A quantum dot of 19 unit cubes in three layers

Layer 1:
· · · ·
A B C D
E F G ·

Layer 2:
· · · H
I J K L
M N O ·

Layer 3:
· · · ·
P Q · ·
R S · ·

Layers are stacked along z, with x to the right and y up the page. Bound the lowest eigenvalue λ of the continuum −∇² in the union of A to S, with ψ = 0 on its surface. Is the seven-point finite-difference eigenvalue a bound here?

Bounds are rounded outwards (lower ones down, upper ones up). Gaps come from the printed bounds.

Enlarging the dot lowers λ, so the enclosing 4×3×3 box gives λ ≥ π²(1/16 + 1/9 + 1/9) ≥ 2.810. The ball of the same volume 19, with a radius just under 1.6554, lies lower too (Faber–Krahn), so λ ≥ π²/1.6554² ≥ 3.601. Along a wall-to-wall chord of length ℓ, the kinetic energy is at least π²/ℓ² per unit probability. Summed over the axis-parallel chords through a point, 1/ℓ² is 1/16 + 1/9 + 1/4 = 61/144 in A, B, I and J; 1/9 + 1/9 + 1/4 = 17/36 in E, F, M and N; 1/16 + 1/4 + 1/4 = 9/16 in C, K and L; 1/9 + 1/4 + 1/4 = 11/18 in G, O, P, Q, R and S; 1/16 + 1/4 + 1 = 21/16 in D; 1/4 + 1 + 1 = 9/4 in H. So λ ≥ 61π²/144 ≥ 4.180.

A plane section, which costs at least its own lowest level (certified separately), can replace two of the chords. Each cube then pays for its section and for the chord normal to it.

normal | sections and their lower bounds | a cheapest cube | λ ≥
x | AEIMPR, BFJNQS 3.56; CGKO 4.93; DHL 9.58 | A: 3.56 + π²/16 | 4.17
y | ABCDIJKLPQ 2.53; EFGMNORS 2.72; H 19.73 | A: 2.53 + π²/4 | 4.99
z | HIJKLMNO, ABCDEFG 3.49; PQRS 4.93 | A: 3.49 + π²/9 | 4.58

The inscribed 3×2×2 box ABCEFGIJKMNO gives λ ≤ 11π²/18 ≤ 6.032. A better trial state mixes the normalized ground states of two boxes, each extended by zero: u₁ on ABCEFGIJKMNO (3×2×2, level 6.032) and u₂ on ABEFIJMNPQRS (2×2×3, level 6.032). Where they overlap, (∫uᵢuⱼ, ∫∇uᵢ·∇uⱼ) is (0.656, 3.06) for u₁u₂. These are rounded to the safe side, and ψ = u₁ + u₂ has ∫ψ² ≥ 3.312 and ∫|∇ψ|² ≤ 18.184, so λ ≤ 5.491.

Hersch's method gives each shared face its own number p, and adds p∫ψ² over that face to the energy on one side and −p∫ψ² on the other, which changes nothing in total. Each cube then separates into intervals with these Robin coefficients at their ends (∞ at walls), and λ is at least the lowest cube's level. The table gives each interval's two coefficients and its ground state, with rounded constants and coordinates measured within the cube, and adds up the exact levels, each rounded down.

cube | x ends: ground state | y | z | level ≥
A | (∞, −0.54): sin(1.12x) | (0, ∞): cos(πy/2) | (∞, −0.51): sin(1.15z) | 1.25 + 2.46 + 1.33 = 5.04
B | (0.54, 0.55): cos(0.999x − 0.50) | (−0.01, ∞): sin(1.56(1−y)) | (∞, −0.4): sin(1.26z) | 0.99 + 2.44 + 1.59 = 5.02
C | (−0.55, 2.6): sin(0.604(1−x) + 0.23) | (0.22, ∞): sin(1.70(1−y)) | (∞, −0.32): sin(1.34z) | 0.36 + 2.88 + 1.78 = 5.02
D | (−2.6, ∞): sinh(2.57(1−x)) | (∞, ∞): sin(πy) | (∞, −0.31): sin(1.34z) | −6.61 + 9.86 + 1.80 = 5.05
E | (∞, −0.54): sin(1.12x) | (∞, 0): sin(πy/2) | (∞, −0.52): sin(1.14z) | 1.25 + 2.46 + 1.30 = 5.01
F | (0.54, 0.52): cos(0.986x − 0.50) | (∞, 0.01): sin(1.58y) | (∞, −0.41): sin(1.26z) | 0.97 + 2.48 + 1.57 = 5.02
G | (−0.52, ∞): sin(1.14(1−x)) | (∞, −0.22): sin(1.42y) | (∞, −0.34): sin(1.32z) | 1.30 + 2.00 + 1.73 = 5.03
H | (∞, ∞): sin(πx) | (−3.83, ∞): sinh(3.83(1−y)) | (∞, ∞): sin(πz) | 9.86 − 14.65 + 9.86 = 5.07
I | (∞, −0.44): sin(1.23x) | (0.01, ∞): sin(1.58(1−y)) | (0.51, 0.65): cos(1.03z − 0.46) | 1.50 + 2.48 + 1.05 = 5.03
J | (0.44, 1.05): cos(1.12x − 0.37) | (0, ∞): cos(πy/2) | (0.4, 1.2): cos(1.14z − 0.34) | 1.26 + 2.46 + 1.31 = 5.03
K | (−1.05, 2.19): sinh(0.923(1−x) + 0.45) | (0.19, ∞): sin(1.68(1−y)) | (0.32, ∞): sin(1.75(1−z)) | −0.86 + 2.83 + 3.06 = 5.03
L | (−2.19, ∞): sinh(2.13(1−x)) | (∞, 3.83): sin(2.55y) | (0.31, ∞): sin(1.75(1−z)) | −4.54 + 6.52 + 3.05 = 5.03
M | (∞, −0.43): sin(1.24x) | (∞, −0.01): sin(1.56y) | (0.52, 0.65): cos(1.03z − 0.47) | 1.52 + 2.44 + 1.06 = 5.02
N | (0.43, 1.04): cos(1.12x − 0.37) | (∞, 0): sin(πy/2) | (0.41, 1.2): cos(1.15z − 0.34) | 1.24 + 2.46 + 1.32 = 5.02
O | (−1.04, ∞): sinh(0.348(1−x)) | (∞, −0.19): sin(1.44y) | (0.34, ∞): sin(1.76(1−z)) | −0.13 + 2.07 + 3.10 = 5.04
P | (∞, −0.4): sin(1.26x) | (0, ∞): cos(πy/2) | (−0.65, ∞): sin(0.990(1−z)) | 1.59 + 2.46 + 0.97 = 5.02
Q | (0.4, ∞): sin(1.79(1−x)) | (0, ∞): cos(πy/2) | (−1.2, ∞): sinh(0.790(1−z)) | 3.20 + 2.46 − 0.63 = 5.03
R | (∞, −0.4): sin(1.26x) | (∞, 0): sin(πy/2) | (−0.65, ∞): sin(0.990(1−z)) | 1.59 + 2.46 + 0.97 = 5.02
S | (0.4, ∞): sin(1.79(1−x)) | (∞, 0): sin(πy/2) | (−1.2, ∞): sinh(0.790(1−z)) | 3.20 + 2.46 − 0.63 = 5.03

Hence λ ≥ 5.01, set by E, which beats the planes' 4.99. Subdividing tightens this. Each row below uses the optimal p on its grid for the lower bound, and Rayleigh–Ritz with piecewise triquadratic functions for the upper one. Graded parts grow as 1:3:5 from both ends.

parts per side | numbers p | functions | lower | upper | gap/upper | time
1 | 32 | 71 | 5.04 | 5.22 | 3.4% | 20 ms
2 equal | 356 | 855 | 5.100 | 5.180 | 1.5% | 70 ms
4 equal | 3248 | 8207 | 5.135 | 5.172 | 0.72% | 1.3 s
4 graded | 3248 | 8207 | 5.142 | 5.170 | 0.54% | 1.1 s
6 graded | 11412 | 29351 | 5.154 | 5.169 | 0.29% | 14 s

On a box, the seven-point Laplacian always underestimates λ. On this region it gives, in floating point:

spacing | inner points | eigenvalue | verdict
1/2 | 71 | 5.061 | too low
1/3 | 317 | 5.136 | too low
1/4 | 855 | 5.158 | inside the enclosure
1/6 | 3263 | 5.169 | inside the enclosure
1/8 | 8207 | 5.172 | too high

It errs on both sides, so it is no bound of either kind.